Quantum Max Cut on a rectified triangular prism

On 9 qubits, hᵢⱼ = (1 − SWAPᵢⱼ)/2 projects on a singlet. Bound the top eigenvalue λ of Σ hᵢⱼ over the 18 edges 1–2, 1–3, 1–5, 1–6, 2–3, 2–6, 2–7, 3–4, 3–8, 4–5, 4–8, 4–9, 5–6, 5–9, 6–7, 7–8, 7–9, 8–9.

Bounds are rounded outwards (lower ones down, upper ones up). Percentages come from the printed bounds, and the share of λ that the matching achieves is rounded down.

Any state's score bounds λ from below. A maximum cut, {1,2,4,6,8,9} | {3,5,7}, misses 1–2, 1–6, 2–6, 4–8, 4–9, 8–9, and scores 12/2 as a product state. Singlets on the matching 1–6, 2–7, 3–8, 4–9 leave 1/4 on the other edges, and score 4 + 14/4 = 7.5.

From above, a star of d edges has Σh ≤ (d+1)/2, so the positive parts of 2⟨h⟩ − 1 form a fractional matching. Its dual, yᵢ + yⱼ ≥ 1 with y = 1/2 on every vertex, gives λ ≤ (18 + 4.5)/2 = 11.25.

Squares of Hermitian operators are nonnegative, and expand by h² = h and {hᵢⱼ, hᵢₖ} = (hᵢⱼ + hᵢₖ − hⱼₖ)/2. Images are under the 12 symmetries generated by (1 2)(4 8)(5 7), (2 6)(3 5)(8 9) and (1 4)(2 8)(6 9).
  (3 − 2(h₁₂ + h₁₃ + h₂₃))² = 9 − 6(h₁₂ + h₁₃ + h₂₃), weight 1, 6 images
The weighted sum is ≥ 0, with constant 6×9 = 54. Each coefficient of −h should reach 6:
  1–2, 1–6, 2–6, 4–8, 4–9, 8–9: 6
  12 edges like 1–3: 6
So λ ≤ 54/6 = 9.

Diagonalization certifies 8.47925 ≤ λ ≤ 8.47926. Measured from the lower end, the stars are 33% off and these squares 6.1%. At level k of a hierarchy, a semidefinite program finds the best sum of squares of degree-k polynomials in Paulis or swaps:
  Pauli level 1 (6 moments): λ ≤ 11.2501, 33% off
  swap level 1 (48 moments): λ ≤ 8.9674, 5.8% off
  Pauli level 2 (48 moments, 0.1 s): λ ≤ 8.8309, 4.1% off
  swap level 1 plus products of two edges (179 moments, 0.4 s): λ ≤ 8.47926, <0.001% off

Uncertified ⟨h⟩ at swap level 1 (in brackets, one of several top eigenstates, symmetrized), for one edge of each symmetry class: 0.47 (0.46) on 1–2, 0.51 (0.48) on 1–3. The relaxation puts 12.337 on the 36 pairs within {1…9}, where a total spin ≥ 1/2 allows (9 − 1)(9 + 3)/8 = 12. That constraint alone gives 8.8738, closing 19% of the gap.

Total spin 9/2 scores 0. For each lower total spin S, the top eigenvalue, and its bound from swap level 1 with ⟨hS²⟩ = S(S+1)⟨h⟩ imposed:
  S = 7/2, irrep [8,1], dimension 9 − 1 = 8: 3; bound 3.319
  S = 5/2, irrep [7,2], dimension 36 − 9 = 27: x/2 ≈ 5.885, where x⁴ − 33x³ + 390x² − 1932x + 3328 = 0; bound 6.013
  S = 3/2, irrep [6,3], dimension 84 − 36 = 48: x/2 ≈ 7.712, where x² − 21x + 86 = 0; bound 7.861
  S = 1/2, irrep [5,4], dimension 126 − 84 = 42: 8.479; bound 8.868
Only S = 1/2 has a bound reaching λ.

By the printed squares alone, the matching achieves 7.5/9 ≥ 83.3% of λ.